Bounds on the spread of a π₁ hole in nitroethylene

Nitroethylene, C₂H₃NO₂, is the planar all-trans zigzag CH₂–CH(NO₂), numbered 1 to 2 in that order, with N3(O4, O5) on C2. Its chain bonds lie in the yz plane at ±30° to +y, with the even atoms towards +z, and all its angles are 120°, with the zigzag continued by the NO₂ on C2. It has C1–C2 = 1.33, C2–N3 = 1.45, N3–O4 = 1.23 and C–H = 1.09 Å. Ĥ is the Coulomb Hamiltonian of 6 π electrons (32 more are frozen) in 5 orbitals: π₁² π₂² π₃² of Hartree–Fock (RHF) in cc-pVDZ, and the 2 virtual π combinations closest to the STO-3G space. Its rounded integrals define a finite-basis problem, not the continuum one. Energies are in eV, with totals counted from E(RHF) = −281.519 Eh. The Fock levels are π₁ −19.42 (53% on N3), π₂ −12.00 (53% on O5), π₃ −11.85 (46% on C2), π₄ 3.02 (31% on N3) and π₅ 7.51 (40% on C2). Percentages are uncertified weights of orbitals on atoms and, below, of vectors in excitations i → a of the RHF determinant (only the largest are listed).

ψ is the lowest of 50 ¹A′ states (in Cs). An electron is suddenly removed from π₁. Bound the probability F(t) that the ion is left less than t above ψ, from k Lanczos steps on the normalized hole state. Their diagonal and off-diagonal elements a_k and b_k are fixed by its first 2k energy moments (ψ comes from an untimed, verified diagonalization). Bounds are rounded outwards. Widths are taken from the printed bounds; other table entries, intermediate steps and diagnostics use unrounded values.

The π₁ spin orbital has occupation 0.9885, and its hole spreads over 75 ²A″ states with mean a₁ = 19.614, against Koopmans' 19.42. The variance, b₁² = 4.665², is 44% π₂² → π₄, 11% π₂² → π₅ and 9.4% π₁² → π₄. By Cantelli, F(12) ≤ 4.665²/(4.665² + 7.614²) ≈ 0.273 and F(36) ≥ 16.386²/(4.665² + 16.386²) ≈ 0.925.

With a₂ = 23.240 and b₂ = 5.934, the orthonormal polynomials at t = 24 are p₁ = 4.386/4.665 = 0.9402 and p₂ = (0.760×0.9402 − 4.665)/5.934 = −0.6657. So a line at 24 can hold at most 1/(1 + 0.9402² + 0.6657²) ≈ 0.430. It does so when the Lanczos matrix is extended to 3×3 with the diagonal element 24 − 5.934×0.9402/(−0.6657) ≈ 32.4, which gives the rounded weights 0.5514 at 15.6, 0.4297 at 24 and 0.0189 at 35.6. By the Chebyshev–Markov–Stieltjes inequalities, its weight below t, without and with that line, encloses the true one: F(24) is in [0.551, 0.982]. No gap is needed.

The chain goes on with (a, b) = (37.5, 11.0), (34.1, 16.2), …, and 32 steps take 5 ms. The table bounds F(t), and its last row the most that any cell of a fine partition of the energy axis can hold:
t | k = 1 | k = 2 | k = 4 | k = 8 | k = 16 | k = 32
12 | [0, 0.273] | [0, 0.112] | [0, 0.021] | [0, 0.017] | [0.010, 0.012] | [0.011, 0.012]
16 | [0, 0.626] | [0, 0.616] | [0.005, 0.598] | [0.014, 0.582] | [0.134, 0.566] | [0.557, 0.559]
18 | [0, 0.894] | [0.058, 0.799] | [0.324, 0.667] | [0.487, 0.618] | [0.556, 0.576] | [0.558, 0.565]
20 | [0.006, 1] | [0.276, 0.866] | [0.455, 0.732] | [0.553, 0.645] | [0.564, 0.616] | [0.585, 0.586]
22 | [0.207, 1] | [0.440, 0.927] | [0.512, 0.842] | [0.573, 0.721] | [0.592, 0.691] | [0.624, 0.683]
24 | [0.469, 1] | [0.551, 0.982] | [0.565, 0.967] | [0.592, 0.917] | [0.651, 0.764] | [0.681, 0.688]
28 | [0.763, 1] | [0.785, 1] | [0.856, 0.999] | [0.918, 0.996] | [0.974, 0.988] | [0.978, 0.985]
36 | [0.925, 1] | [0.983, 1] | [0.988, 1] | [0.992, 1] | [0.995, 0.998] | [0.996, 0.997]
any one line | ≤ 1 | ≤ 0.76 | ≤ 0.60 | ≤ 0.58 | ≤ 0.56 | ≤ 0.55

Diagonalization (uncertified) finds the main lines 0.55 at 15.92 (47% π₁ hole), 0.023 at 21.20 (15% π₃² → π₅), 0.055 at 21.77 (25% π₂ π₃ → π₄) and 0.27 at 25.29 (26% π₂² → π₄). The widest interval left, at t = 22, is 0.23 eV from the line at 21.77. By k = 32, at least 45% of the π₁ hole is provably outside its strongest line.

For each hole, the same bounds on F at a window's two ends bound the weight in it:
hole | occupation | a₁ | b₁ | k | heaviest Ritz line | window | weight in it
π₁ | 0.989 | 19.61 | 4.67 | 32 | 0.547 at 15.92 | 14 to 18 | [0.546, 0.553]
π₂ | 0.958 | 12.94 | 5.27 | 32 | 0.721 at 10.90 | 9 to 13 | [0.849, 0.850]
π₃ | 0.964 | 12.32 | 2.84 | 32 | 0.787 at 11.69 | 10 to 14 | [0.908, 0.909]